Five neutrons in the 1g9/2 shell with an attraction in J = 2 pairs alone: bounds on the lowest I = 9/2 level

Five neutrons occupy one j = 9/2 orbit, a finite basis of 10 states. In MeV,
H = −n₂,
where n_J counts the pairs of angular momentum J = 0, 2, …, 8. The lowest level thus has as many J = 2 pairs as its quantum numbers permit. Bound E, the lowest of the three levels with total spin I = 9/2.

After allowing for any numerical error, bounds are rounded outwards (lower ones down, upper ones up), and the certificate's collected terms down. Gaps and percentages come from the printed numbers.

⟨H⟩ depends only on the mean n_J ≥ 0, so minimizing it under any conditions that every state obeys bounds E from below. There are 5·4/2 = 10 pairs, so E ≥ 10·(−1) = −10. Written as a sum over pairs, I² fixes X = 6 n₂ + 20 n₄ + 42 n₆ + 72 n₈ at I(I + 1) + 5·3·j(j + 1) = 99/4 + 1485/4 = 396. These sum rules give −4.91, at n₂ = 54/11 and n₈ = 56/11.

The square of the rank-k multipole operator (k = 2, …, 9) can't be negative. Recoupled into pairs, it is G_k = 5 + 2 Σ R_k(J) n_J ≥ 0, with R_k(J) = −10{9/2 9/2 J; 9/2 9/2 k} (a 6j symbol). With v particles unpaired (the seniority), the quasi-spin Casimir gives n₀ = (5 − v)(7 − v)/20. The levels divide into 1 with v = 1, 1 with v = 3 and 1 with v = 5, so n₀ ≤ 6/5.

Of these 9 inequalities the minimum violates three. Each step imposes the violated one that raises the bound most. Bounds come from the unrounded minima.
1. G₃ = 5 − (858 n₀ + 299 n₂ − 347 n₄ − 160 n₆ + 420 n₈)/429 is −3.41 there. Imposing G₃ ≥ 0 gives E ≥ −3.65, at n₂ ≈ 3.64, n₆ ≈ 2.78 and n₈ ≈ 3.57. In its place, G₉ (which was −0.36) would give −4.57 and G₆ (which was −0.65) would give −4.68.
2. G₆ = 5 + (858 n₀ − 416 n₂ + 328 n₄ − 365 n₆ − 75 n₈)/429 is −1.5 there. Imposing G₆ ≥ 0 gives E ≥ −3.49, at n₂ ≈ 3.48, n₄ ≈ 0.775, n₆ ≈ 1.79 and n₈ ≈ 3.95.
Now all 9 hold. For a certificate, subtract the conditions with rounded multipliers, collect terms, and give all 10 pairs the lowest coefficient:
H ≥ H − 0.3984 G₃ − 0.1048 G₆ − 0.01559 (X − 396)
≥ 3.6576 + 0.5872 n₀ − 0.7143 n₂ − 0.7142 n₄ − 0.7143 n₆ − 0.7142 n₈
≥ 3.6576 − 10·0.7143 ≥ −3.49.
Leaving out one group at a time, the linear program falls to −4.68 without the odd-rank G_k and to −3.65 without the even-rank G_k, and can spare seniority.

Trial states in this sector bound E from above. The one of seniority 1, with n_J ≈ 1.20, 1.00, 1.80, 2.60, 3.40, gives E ≤ −0.99. One of greatest G₂, with n_J ≈ 1.12, 0.85, 2.52, 1.87, 3.64, gives E ≤ −0.85. The best I = 9/2 vector in 14 determinants (20 ms), with n_J ≈ 0.84, 1.17, 1.04, 4.41, 2.54, gives E ≤ −1.16. The best vector's excess of 2.33 MeV over −3.49 comes from the certificate's terms (multiplier times value in the unrounded state), led by 1.3015·0.843 for n₀ (47%), 0.3984·2.50 for G₃ (43%) and 0.1048·2.15 for G₆ (10%).

For O of the form a†a†a† (T1) or a†a†a (T2), the three-body terms of O†O + OO† ≥ 0 cancel, which leaves 22 matrix conditions on the n_J, of size ≤ 5. Step 2 violates nine, above all T2 at rank 15/2. That one implies 145 n₀ − 128 n₂ + 211 n₄ − 39 n₆ + 22 n₈ ≥ 0, where step 2 has −265, and this cut alone gives −3.31. With all 22, a minimum (uncertified) has n_J ≈ 0.03, 2.74, 1.63, 1.88, 3.72.
conditions | E ≥ | gap | time
sum rules | −4.91 | 375% | <1 ms
linear program | −3.49 | 233% | <1 ms
+ T1 | −2.80 | 164% | 10 ms
+ T2 | −2.74 | 158% | 30 ms
Gaps to the upper bound are shares of the 1 MeV spread of the pair energies. So −2.74 ≤ E ≤ −1.16 MeV, with the lower bound from the T2 row, whose own certificate isn't printed.

Nearby spins have these numbers of levels, two lower bounds and upper bound.
I | levels | linear program | + T1, T2 | E ≤
1/2 | 1 | −3.86 | −2.72 | −1.72
3/2 | 1 | −3.30 | −2.50 | −1.13
5/2 | 2 | −3.74 | −2.86 | −2.69
7/2 | 2 | −3.63 | −2.81 | −2.34
9/2 | 3 | −3.49 | −2.74 | −1.16
11/2 | 2 | −3.32 | −2.66 | −2.10
13/2 | 2 | −3.11 | −2.44 | −1.51
15/2 | 2 | −2.88 | −2.19 | −1.36
The ground state lies at or below −2.69. Run on all 12 possible spins, listed or not, the linear program leaves I ≤ 15/2 for it, the least bound among the rest being −2.62 at I = 17/2. Adding T1 and T2 leaves I = 1/2, 5/2, 7/2 or 9/2, the least bound among the rest being −2.66 at I = 11/2.